Choosing N-representability conditions beyond P, Q and G: one N–Cl σ bond and two lone pairs of chloramine with its N–H4 bond stretched to 1.15 Å

Chloramine (ClH₂N, SMILES NCl), with its N–H4 bond stretched from 1.02 to 1.15 Å. Bond lengths in Å: N–Cl 1.75. We keep 6 electrons in 6 localized RHF/6-31G* orbitals, and freeze the other 20. Filled in the mean field: 1 = σ(N–Cl), 2 = sp(N), 3 = p(Cl). Empty: 4 = σ*(N–Cl), 5 = outer sp(N), 6 = outer hybrid(Cl). Outer orbitals lie beyond the valence shells.

H = Σ h_pq E_pq + ½ Σ (pq|rs)(E_pq E_rs − δ_qr E_ps), where E_pq = a_p†a_q + b_p†b_q, and a and b annihilate up and down electrons. Our bounds are for this finite model, defined by these rounded integrals, with h_pq = h_qp, (pq|rs) = (qp|rs) = (rs|pq) and all others zero. Repulsion integrals under 4 were replaced by their mean field. All energies are in millihartree.
h11 = −3110, h22 = −2754, h33 = −2330, h44 = −2439, h55 = −1462, h66 = −1393, h12 = −186, h14 = −159, h15 = −34, h24 = −107, h25 = 395, h36 = 362, h45 = −9, h46 = −1, h56 = 2
(11|11) = 629, (11|22) = 469, (11|33) = 416, (11|44) = 558, (11|55) = 420, (11|66) = 421, (22|22) = 757, (22|33) = 260, (22|44) = 495, (22|55) = 623, (22|66) = 260, (33|33) = 530, (33|44) = 397, (33|55) = 262, (33|66) = 466, (44|44) = 553, (44|55) = 440, (44|66) = 389, (55|55) = 552, (55|66) = 258, (66|66) = 453
(12|12) = 28, (13|13) = 22, (14|14) = 155, (15|15) = 12, (16|16) = 34, (24|24) = 38, (25|25) = 146, (34|34) = 19, (36|36) = 81, (45|45) = 19, (46|46) = 35
(11|12) = 30, (11|14) = 38, (11|15) = 15, (11|24) = 36, (11|25) = −88, (11|36) = −107, (22|12) = 25, (22|14) = 159, (22|15) = 4, (22|25) = −199, (22|36) = −40, (22|45) = −19, (33|12) = 7, (33|14) = −93, (33|24) = 24, (33|25) = −10, (33|36) = −89, (33|45) = 13, (44|12) = 20, (44|14) = 63, (44|15) = 7, (44|24) = 23, (44|25) = −116, (44|36) = −83, (55|12) = 20, (55|14) = 117, (55|15) = 5, (55|25) = −146, (55|36) = −37, (55|45) = −16, (66|12) = 8, (66|14) = −88, (66|15) = 5, (66|24) = 23, (66|25) = −13, (66|36) = −96, (66|45) = 10
(12|14) = 12, (12|24) = 29, (12|25) = −11, (12|45) = −15, (13|16) = −22, (13|34) = −19, (13|46) = 20, (14|25) = −75, (14|36) = 30, (14|45) = −10, (15|24) = −8, (15|45) = 7, (16|34) = 18, (16|46) = −33, (24|25) = −7, (24|36) = −7, (24|45) = −16, (25|36) = 6, (34|46) = −18, (35|46) = −4, (46|56) = 4

How cheaply can we bound the energy E of the lowest singlet to within 1? The variational 2-RDM (two-electron reduced density matrix) lower bound, or bootstrap, is a semidefinite program. Its unknowns are the one- and two-body moments (expectation values), and it minimizes ⟨H⟩ under conditions that the true state meets. The moments that it finds, the minimizer, need not be those of any state. They can be taken real, and averaged over spin rotations. We start with the sum rules ⟨N⟩ = 6, ⟨E_pq N⟩ = 6⟨E_pq⟩ and ⟨S²⟩ = 0, and with ⟨O†O⟩ ≥ 0 for every O that removes two electrons (the P condition), adds two (Q) or moves one (G). At each step we try further conditions, going on to larger ones, up to a limit, if none gains much. We shortlist them by their results, and from that list keep the cheapest that meets the target, or else the cheapest that gains at least nine tenths as much as the best.

For orbital 1, say, α1 = a1†a1, β1 = b1†b1, α1′ = 1 − α1, n1 = E11, m1 = 2 − n1, S1 is its spin, and z1, s1 and d1 project on zero, single and double occupation. A configuration lists the number of electrons in each orbital. The upper bound comes from a truncated configuration-interaction (CI) trial state, here CISD (up to two electrons moved from 222000), at −10034.68. Its main configurations, with their weights rounded down, are 222000 97.4%, 022200 1.2%, 202020 0.36%, 112110 0.36%, 220002 0.18%, 202200 0.12%. We build several such states with the help of full CI, which is affordable here, and pick one with a small error. Full CI also guides the search, by showing how much is left to gain. Numbers are computed in floating point unless they are called proved. Proved bounds are rounded outwards. Unproved energies and gains can be off by 1 in their last digit, as we round them so that they add up. Working uses the printed numbers, an expectation value given without working uses the unrounded moments, and a 0 may be a small number rounded.

Step 1. P, Q and G give −10037.74, which leaves a gap of 3.06. We show a few of the moments, rounded, in units of 10⁻⁴. We mostly pick ones that differ a lot from the trial state's, or that a test below depends on.
moment | meaning | trial state | minimizer
d6 | outer hybrid(Cl) doubly occupied | 20 | 31
m2m3 | holes in sp(N) times holes in p(Cl) | 2 | 85
m3n5 | holes in p(Cl) times electrons in outer sp(N) | 1 | 113
n5n6 | electrons in outer sp(N) times electrons in outer hybrid(Cl) | 1 | 63
S1·S6 | spin correlation of σ(N–Cl) and outer hybrid(Cl) | 2 | 7
S3·S6 | spin correlation of p(Cl) and outer hybrid(Cl) | −3 | −4
E41E52 | electrons from σ(N–Cl) to σ*(N–Cl) and from sp(N) to outer sp(N) | 1161 | 1261
Against the trial state, the minimizer changes the terms of H that move no electrons by +4.8. Among the others, it saves most on moving two electrons from σ(N–Cl) and sp(N) to σ*(N–Cl) and outer sp(N) (−1.6), then a pair from sp(N) to outer sp(N) (−1.5), then a pair from σ(N–Cl) to σ*(N–Cl) (−1.3).
With K = n4 + n5 + n6 electrons excited, ⟨K(K − 1)⟩/⟨K⟩ would be 1 for double excitations alone. It is 1.00 in the trial state and 1.64 in the minimizer, whose excitations come in larger bunches.

Erdahl's T2 condition is ⟨O†O + OO†⟩ ≥ 0 for any sum O of products of a creator followed by two annihilators. The three-body terms cancel. The negative eigenvalues of the whole T2 matrix, over spin orbitals, add up to −3116 in those units, with most weight on products of the orbitals 1†35 (3%), 4†35 (3%), 2†35 (3%) and 2†36 (3%).

To find the numbered tests, we scan thousands of simple inequalities at the minimizer, and pick a few that it breaks, favouring short ones with a large estimated gain. For contrast, we sometimes add one that it meets.

(1) The spin of outer hybrid(Cl) can't pair fully with p(Cl) and σ*(N–Cl) at once. They have spin j ≤ 1, and its product with a spin ½ is at least −(j + 1)/2. So S6·(S3 + S4) ≥ −s6.
⟨s6 + S3·S6 + S4·S6⟩ = 4 + (−4) + (−8) = −8, which is impossible. The trial state gives 1.6. Mixing in 8/9.6 ≈ 83% of the trial state would repair it, so alone it can close at most that much of the gap.

(2) The spin of σ(N–Cl) can couple to outer hybrid(Cl) only while that holds one electron, and S1·S6 is −¾ in a singlet and ¼ in a triplet. So S1·S6 ≤ ¼ s6.
⟨¼ s6 − S1·S6⟩ = ¼(4) − 7 = −6, which is impossible. The trial state gives 1.8. So alone it can close at most 6/7.8 ≈ 77% of the gap.

(3) An odd number of electrons in sp(N), outer sp(N) and outer hybrid(Cl) leaves a net spin. With Y = m2 − n5 + n6 − 1 and T = S2 + S5 − S6, Y + 2Tz is odd, so its square is at least 1, and averaging over rotations gives 3Y² + 4T² ≥ 3.
⟨Y²⟩ = ⟨1 − m2 + 3 n5 − n6 + 2 z2 + 2 d5 + 2 d6 − 2 m2n5 + 2 m2n6 − 2 n5n6⟩ = 10000 − 158 + 3(131) − 67 + 2(59) + 2(43) + 2(31) − 2(220) + 2(26) − 2(63) = 9920
⟨T²⟩ = ⟨¾ s2 + ¾ s5 + ¾ s6 + 2 S2·S5 − 2 S2·S6 − 2 S5·S6⟩ = ¾(40) + ¾(44) + ¾(4) + 2(−29) − 2(−5) − 2(7) = 4
⟨3Y² + 4T² − 3⟩ = 3(9920) + 4(4) − 30000 = −224, which is impossible. The trial state gives 24.2.

T2′ extends T2 by letting each of its two squares add its own single annihilators, on any of the same orbitals, to O. Braces limit O to some orbitals. Three sets in braces give the orbitals for each of O's three factors. Doublet or quartet limits O to that spin. We can ask that a few orbitals have a positive reduced density matrix, with only the electron numbers and spins that the other orbitals can complete. Its higher moments are new unknowns, shared with any other condition on those orbitals.
A condition's cost is its number of Lagrange multipliers: one for an equation or inequality, and r(r + 1)/2 for each spin block with r rows, which makes 2034 for P, Q and G. Its least eigenvalue is that of its matrix at the current minimizer, in the moments' units, with a row for each distinct product of operators. Its gain is the rise in the bound when we add it and solve again. A density matrix has a row for each allowed state. Higher moments are chosen to make the least eigenvalue as large as possible, even where kept conditions share them.
To search for good orbitals for a type of condition, we estimate the gains of many choices, solve with up to three of the most promising, and list the best. Other candidates may just take the orbitals of a numbered test. In all we solve with 15 conditions, and list 8.
condition | cost | least eigenvalue | gain
(2) alone | 1 | – | 0.04
(1) alone | 1 | – | 0.12
density matrix of {1,6} | 15 | −2.7 | 0.04
quartet T2 on {1,4,6}†{1,6}{3,6} | 45 | −8.9 | 0.31
quartet T2 on {3,4,6} | 45 | −5.2 | 0.11
(3) for every choice of orbitals | 60 | – | 0.11
T2 on {1,2,4,5,6}†{2}{4,5} | 265 | −18 | 0.31
T2′ on {1,2,6}†{2}{4,5} | 274 | −19 | 0.27
We keep quartet T2 on {1,4,6}†{1,6}{3,6}, and the gap falls to 2.75.

Step 2.
moment | meaning | trial state | minimizer
z2 | sp(N) empty | 49 | 59
m1n6 | holes in σ(N–Cl) times electrons in outer hybrid(Cl) | 17 | 64
m2n4 | holes in sp(N) times electrons in σ*(N–Cl) | 95 | 181
m3n5 | holes in p(Cl) times electrons in outer sp(N) | 1 | 116
E41E52 | electrons from σ(N–Cl) to σ*(N–Cl) and from sp(N) to outer sp(N) | 1161 | 1257
⟨K(K − 1)⟩/⟨K⟩ is 1.70, against 1.00 in the trial state.

T1 is like T2, but for products of three annihilators. The negative eigenvalues of T1 add up to −623, led by 124 (10%), 245 (7%), 356 (7%) and 355 (6%). Those of T2 add up to −3020, led by 2†35 (5%), 5†14 (3%), 4†35 (3%) and 1†35 (3%).

(4) An odd number of electrons in σ(N–Cl), p(Cl) and outer hybrid(Cl) leaves a net spin. With Y = m1 + m3 − n6 − 1 and T = S1 + S3 − S6, Y + 2Tz is odd, so 3Y² + 4T² ≥ 3.
⟨Y²⟩ = ⟨1 − m1 − m3 + 3 n6 + 2 z1 + 2 z3 + 2 d6 + 2 m1m3 − 2 m1n6 − 2 m3n6⟩ = 10000 − 329 − 79 + 3(65) + 2(139) + 2(32) + 2(27) + 2(63) − 2(64) − 2(124) = 9933
⟨T²⟩ = ⟨¾ s1 + ¾ s3 + ¾ s6 + 2 S1·S3 − 2 S1·S6 − 2 S3·S6⟩ = ¾(52) + ¾(14) + ¾(11) + 2(−14) − 2(4) − 2(−1) = 23.75
⟨3Y² + 4T² − 3⟩ = 3(9933) + 4(23.75) − 30000 = −106, which is impossible. The trial state gives 25.7.

(5) W = S2·S5 − S2·S4 vanishes unless sp(N) has an unpaired electron. If only orbital 5 has one too, W ≥ −¾, and if only 4 has, W ≥ −¼. If both have, W is 0 in the quartet and ±½√3 in the doublets. So, rounding down, W ≥ −⅞ s2.
⟨⅞ s2 + S2·S5 − S2·S4⟩ = ⅞(36) + (−27) − 17 = −12.5, which is impossible. The trial state gives 6.7. So alone it can close at most 12.5/19.2 ≈ 65% of the gap.

(6) This tests the spins and occupations of sp(N), σ*(N–Cl) and outer sp(N) with the T1 operators u = a2b4a5, v = b2a4a5 and w = a1a4b4, writing (u,v) for ⟨u†v + vu†⟩.
(u,u) = ⟨α2β4α5 + α2′β4′α5′⟩ = ⟨½ m2 − ¼ m2n4 − ¼ m2n5 + ¼ n4n5 − ⅓ S2·S4 + ⅓ S2·S5 − ⅓ S4·S5⟩ = ½(153) − ¼(181) − ¼(225) + ¼(128) − ⅓(17) + ⅓(−27) − ⅓(−18) ≈ −1.7, which is already impossible
(v,v) = ⟨β2α4α5 + β2′α4′α5′⟩ = ⟨½ m2 − ¼ m2n4 − ¼ m2n5 + ¼ n4n5 − ⅓ S2·S4 − ⅓ S2·S5 + ⅓ S4·S5⟩ = ½(153) − ¼(181) − ¼(225) + ¼(128) − ⅓(17) − ⅓(−27) + ⅓(−18) ≈ 4.3
(w,w) = ⟨α1α4β4 + α1′α4′β4′⟩ = ⟨½ m1 + d4 − ½ m1n4⟩ = ½(329) + 161 − ½(611) = 20
(u,v) = ⟨−a2†b4†b2a4⟩ = ⟨⅔ S2·S4⟩ = ⅔(17) ≈ 11.3
(u,w) = ⟨−a2†a5†a4a1⟩ = ⟨−⅙ E21E54 + ⅙ E51E24⟩ = −⅙(44) + ⅙(25) ≈ −3.2
(v,w) = ⟨−a5†b2†b4a1⟩ = ⟨−⅙ E21E54 − ⅓ E51E24⟩ = −⅙(44) − ⅓(25) ≈ −15.7
For O = 2u − 2v − w, (O,O) = 4(−1.7) + 4(4.3) + 20 − 8(11.3) − 4(−3.2) + 4(−15.7) = −110, which is impossible. The trial state gives 30.

A triangle inequality says that the probabilities of an occupation pattern on three spin orbitals and of its opposite have a nonnegative sum.
We solve with 19 conditions, and list 11.
condition | cost | least eigenvalue | gain
(5) alone | 1 | – | 0.06
(6) with any coefficients | 6 | −13 | 0.10
T1 on {2,4,5} | 37 | −12 | 0.29
quartet T2 on {2,4,5} | 45 | −13 | 0.15
(4) for every choice of orbitals | 60 | – | 0.05
T2′ on {2,4} | 81 | −17 | 0.03
density matrix of {1,3,6} | 105 | −0.65 | 0.31
density matrix of {2,4,5} | 105 | −1.7 | 0.46
T1 on {1,2,4,5} | 220 | −22 | 0.76
T2 on {1,2,4}†{2,4}{2,5} | 276 | −22 | 0.33
all triangle inequalities | 440 | −7.2 | 0.12
We keep T1 on {1,2,4,5}, and the gap falls to 1.99.

Step 3.
moment | meaning | trial state | minimizer
d6 | outer hybrid(Cl) doubly occupied | 20 | 27
m2m3 | holes in sp(N) times holes in p(Cl) | 2 | 99
m3n5 | holes in p(Cl) times electrons in outer sp(N) | 1 | 107
S4·S6 | spin correlation of σ*(N–Cl) and outer hybrid(Cl) | −9 | −12
E41E52 | electrons from σ(N–Cl) to σ*(N–Cl) and from sp(N) to outer sp(N) | 1161 | 1256
⟨K(K − 1)⟩/⟨K⟩ is 1.56, against 1.00 in the trial state.

The negative eigenvalues of T1 add up to −490, led by 345 (13%), 126 (12%), 355 (7%) and 235 (6%). Those of T2 add up to −2273, led by 2†35 (6%), 1†35 (5%), 5†26 (5%) and 3†12 (4%).

(7) W = S4·S6 − S1·S6 vanishes unless outer hybrid(Cl) has an unpaired electron. If only orbital 4 has one too, W ≥ −¾, and if only 1 has, W ≥ −¼. If both have, W is 0 in the quartet and ±½√3 in the doublets. So, rounding down, W ≥ −⅞ s6.
⟨⅞ s6 + S4·S6 − S1·S6⟩ = ⅞(11) + (−12) − 4 ≈ −6.4, which is impossible. The trial state gives 1.5.

We solve with 23 conditions, and list 9.
condition | cost | least eigenvalue | gain
quartet T2 on {1,3,6} | 45 | −4.5 | 0.04
density matrix of {2,4,5} | 105 | −0.13 | 0.07
quartet T2 on {1,3,4,5,6}†{3,6}{4,6} | 120 | −4.7 | 0.10
(7) for every choice of orbitals | 120 | – | 0.02
T1 on {1,3,4,6} | 220 | −6.4 | 0.17
T2 on {1,2,3}†{1,6}{3,6} | 276 | −5.1 | 0.04
quartet T2 on {1,3,4,6} | 300 | −7.5 | 0.36
T2′ on {1,3,6} | 606 | −6.5 | 0.06
quartet T2 on {1,2,3,4,5,6}†{1,3,5}{2,3,5} | 666 | −17 | 0.11
The last addition has cut the gain of the density matrix of {2,4,5} from 0.46 to 0.07. We keep quartet T2 on {1,3,4,6}, and the gap falls to 1.63.

Step 4.
moment | meaning | trial state | minimizer
m1n6 | holes in σ(N–Cl) times electrons in outer hybrid(Cl) | 17 | 36
m2m3 | holes in sp(N) times holes in p(Cl) | 2 | 99
m3n5 | holes in p(Cl) times electrons in outer sp(N) | 1 | 95
m3n6 | holes in p(Cl) times electrons in outer hybrid(Cl) | 88 | 110
E41E52 | electrons from σ(N–Cl) to σ*(N–Cl) and from sp(N) to outer sp(N) | 1161 | 1241
Against the trial state, the minimizer changes the terms of H that move no electrons by +3.59. Among the others, it saves most on moving two electrons from σ(N–Cl) and sp(N) to σ*(N–Cl) and outer sp(N) (−1.23), then a pair from σ(N–Cl) to σ*(N–Cl) (−0.92), then a pair from sp(N) to outer sp(N) (−0.79).
⟨K(K − 1)⟩/⟨K⟩ is 1.46, against 1.00 in the trial state.

The negative eigenvalues of T1 add up to −406, led by 345 (10%), 126 (9%), 246 (7%) and 136 (6%). Those of T2 add up to −1801, led by 2†35 (6%), 5†26 (4%), 3†12 (3%) and 2†34 (3%).

(8) This tests the amplitude for moving two electrons from sp(N) and outer sp(N) to p(Cl) and outer hybrid(Cl) with the T1 operators u = a1a3a6, v = a1a2a5 and w = a1a4a5.
(u,u) = ⟨α1α3α6 + α1′α3′α6′⟩ = ⟨½ n6 + ¼ m1m3 − ¼ m1n6 − ¼ m3n6 + ⅓ S1·S3 + ⅓ S1·S6 + ⅓ S3·S6⟩ = ½(62) + ¼(38) − ¼(36) − ¼(110) + ⅓(−11) + ⅓(2) + ⅓(−2) ≈ 0.3
(v,v) = ⟨α1α2α5 + α1′α2′α5′⟩ = ⟨½ n5 + ¼ m1m2 − ¼ m1n5 − ¼ m2n5 + ⅓ S1·S2 + ⅓ S1·S5 + ⅓ S2·S5⟩ = ½(121) + ¼(54) − ¼(47) − ¼(201) + ⅓(−14) + ⅓(7) + ⅓(−29) = 0
(w,w) = ⟨α1α4α5 + α1′α4′α5′⟩ = ⟨½ m1 − ¼ m1n4 − ¼ m1n5 + ¼ n4n5 + ⅓ S1·S4 + ⅓ S1·S5 + ⅓ S4·S5⟩ = ½(324) − ¼(601) − ¼(47) + ¼(67) + ⅓(−26) + ⅓(7) + ⅓(−10) ≈ 7.1
(u,v) = ⟨a3†a6†a5a2⟩ = ⟨⅙ E32E65 − ⅙ E62E35⟩ = ⅙(−12) − ⅙(−6) = −1
(u,w) = ⟨a4†a5†a6a3⟩ = ⟨⅙ E43E56 − ⅙ E53E46⟩ = ⅙(−5) − ⅙(6) ≈ −1.8
(v,w) = ⟨−a4†a2α1′ + a4†a2α5⟩ = ⟨−⅙ E42m1 + ⅙ E42n5 − ⅙ E41E12 − ⅙ E52E45⟩ = −⅙(4) + ⅙(2) − ⅙(0) − ⅙(0) ≈ −0.3
For O = 6u + 5v + w, (O,O) = 36(0.3) + 25(0) + 7.1 + 60(−1) + 12(−1.8) + 10(−0.3) ≈ −67, which is impossible. The trial state gives 4.7.

(9) X = m3 − n6, or 2 less the electrons in p(Cl) and outer hybrid(Cl), takes integer values, so X² ≥ X.
⟨X⟩ = ⟨m3 − n6⟩ = 13
⟨X²⟩ = ⟨m3 + n6 + 2 z3 + 2 d6 − 2 m3n6⟩ = 18
⟨½X(X − 1)⟩ = ½(18) − ½(13) = 2.5, so it holds. The trial state gives 6.3.

Three-positivity is ⟨O†O⟩ ≥ 0 for every O with terms of degree one and three, with the three-body moments as new unknowns.
We solve with 23 conditions, and list 10.
condition | cost | least eigenvalue | gain
(8) alone | 1 | – | 0.02
(8) with any coefficients | 6 | −1.1 | 0.02
quartet T2 on {1,2,5} | 45 | −0.94 | 0.02
T2′ on {2,6}†{6}{3,4} | 146 | −3.4 | 0.00
T2 on {3,6}†{1,2}{4,5} | 172 | −6.7 | 0.02
T1 on {1,3,4,6} | 220 | −1.7 | 0.04
density matrix of {1,3,4,6} | 860 | −0.18 | 0.33
T1 on {1,2,3,4,5} | 875 | −14 | 0.07
three-positivity on {1,2,5} | 1094 | −0.61 | 0.03
quartet T2 on {1,2,3,4,6} | 1275 | −7.7 | 0.19
We keep the density matrix of {1,3,4,6}, and the gap falls to 1.30.

Step 5. The unit is now 10⁻⁵.
moment | meaning | trial state | minimizer
d5 | outer sp(N) doubly occupied | 366 | 404
m2m3 | holes in sp(N) times holes in p(Cl) | 16 | 1111
m3n5 | holes in p(Cl) times electrons in outer sp(N) | 5 | 1116
E41² | a pair from σ(N–Cl) to σ*(N–Cl) | −21995 | −22719
E52² | a pair from sp(N) to outer sp(N) | −11913 | −12502
⟨K(K − 1)⟩/⟨K⟩ is 1.46, against 1.00 in the trial state.

The negative eigenvalues of T1 add up to −4095, led by 355 (11%), 345 (11%), 126 (10%) and 226 (8%). Those of T2 add up to −17929, led by 2†35 (10%), 5†26 (8%), 1†35 (4%) and 3†12 (4%).

(10) This tests the amplitude for moving a pair from sp(N) to outer sp(N) with the T1 operators u = a3a5b5 and v = a2b2a3.
(u,u) = ⟨α3α5β5 + α3′α5′β5′⟩ = ⟨½ m3 + d5 − ½ m3n5⟩ = ½(675) + 404 − ½(1116) = 183.5
(v,v) = ⟨α2β2α3 + α2′β2′α3′⟩ = ⟨1 − m2 − ½ m3 + z2 + ½ m2m3⟩ = 100000 − 1521 − ½(675) + 525 + ½(1111) = 99222
(u,v) = ⟨a5†b5†b2a2⟩ = ⟨½ E52²⟩ = ½(−12502) = −6251
For O = 15u + v, (O,O) = 225(183.5) + 99222 + 30(−6251) = −47020.5, which is impossible. The trial state gives 64574. So alone it can close at most 47020.5/111594.5 ≈ 42% of the gap.

(11) W = 2 S2·S5 + S4·S5 vanishes unless outer sp(N) has an unpaired electron. If only orbital 2 has one too, W ≥ −3/2, and if only 4 has, W ≥ −¾. If both have, W is ¾ in the quartet and −¾ ± ½√3 in the doublets. So, rounding down, W ≥ −(13/8) s5.
⟨(13/8) s5 + 2 S2·S5 + S4·S5⟩ = (13/8)(397) + 2(−282) + (−96) ≈ −14.9, which is impossible. The trial state gives 8.6. So alone it can close at most 14.9/23.5 ≈ 63% of the gap.

We solve with 26 conditions, and list 12. From a long list like this one we also drop some at random, but never the best of all.
condition | cost | least eigenvalue | gain
(11) alone | 1 | – | 0.01
(10) alone | 1 | – | 0.01
density matrix of {2,3,5} | 105 | −18 | 0.01
all triangle inequalities | 440 | 4.3 | 0.00
three-positivity on {1,2,5} | 1094 | −7.7 | 0.08
quartet T2 on {1,2,3,4,6} | 1275 | −37 | 0.08
quartet T2 on {1,2,3,4,5} | 1275 | −237 | 0.12
T2′ on {1,2,3,4,5}†{1,2,5}{1,2,5} | 1660 | −182 | 0.08
all of T1 | 2695 | −270 | 0.23
T2′ on {1,2,4,5} | 2928 | −47 | 0.22
quartet T2 | 4095 | −258 | 0.23
T2 on {1,2,3,4,5,6}†{2,3,5}{2,5,6} | 4236 | −265 | 0.04
The last addition has raised the gain of three-positivity on {1,2,5} from 0.03 to 0.08. We keep all of T1, and the gap falls to 1.07.

Step 6. The unit is now 10⁻⁴.
moment | meaning | trial state | minimizer
m2m3 | holes in sp(N) times holes in p(Cl) | 2 | 45
m2n6 | holes in sp(N) times electrons in outer hybrid(Cl) | 2 | 40
m3n5 | holes in p(Cl) times electrons in outer sp(N) | 1 | 42
E41² | a pair from σ(N–Cl) to σ*(N–Cl) | −2200 | −2269
E41E52 | electrons from σ(N–Cl) to σ*(N–Cl) and from sp(N) to outer sp(N) | 1161 | 1227
⟨K(K − 1)⟩/⟨K⟩ is 1.19, against 1.00 in the trial state.

The negative eigenvalues of T2 add up to −112, led by 5†25 (12%), 6†36 (6%), 5†55 (4%) and 1†14 (4%).

We solve with 10 conditions, and list 6.
condition | cost | least eigenvalue | gain
three-positivity on {1,2,5} | 1094 | −0.14 | 0.01
density matrices of {1,2,3,5} and {1,2,4,5} | 1720 | −0.14 | 0.17
T2′ on {1,2,4,5}†{1,2,5}{1,2,4,5} | 2646 | −2.0 | 0.07
quartet T2 | 4095 | −0.39 | 0.01
T2 on {1,2,3,5}†{1,2,4,5}{1,3,4,5,6} | 9346 | −3.3 | 0.05
T2′ on {1,2,4,5,6}†{1,2,3,4}{1,2,3,5} | 9403 | −3.8 | 0.23
We keep the density matrices of {1,2,3,5} and {1,2,4,5}, and the gap falls to 0.90.

These six additions cost 5840, and meet the target. Leaving out each addition in turn would lose 0.00, 0.00, 0.00, 0.18, 0.03 and 0.17. So all of T1, the costliest that the target can spare, could now be dropped, which would save 2695 and leave a gap of 0.93. For comparison, P, Q and G would leave 1.41 with all of T1 at a cost of 2695, or 0.71 with all of T2′ at a cost of 30201.

For the conditions that we kept, the Lagrange multipliers write H as a constant plus terms with nonnegative expectation values (a sum-of-squares certificate, too long to print). Rounding them and the trial state, checking in exact arithmetic and rounding the result outwards proves −10035.59 ≤ E ≤ −10034.68.
Evaluating the certificate in the trial state shows where the remaining gap is, rounded so as to add up: 0.03 in Q, 0.26 in G, 0.08 in the density matrix of {1,3,4,6}, 0.02 in all of T1 and 0.51 in the density matrices of {1,2,3,5} and {1,2,4,5}. The other conditions have under 0.01 each. Full CI gives −10035.35, so 0.67 of the gap is the trial state's own error.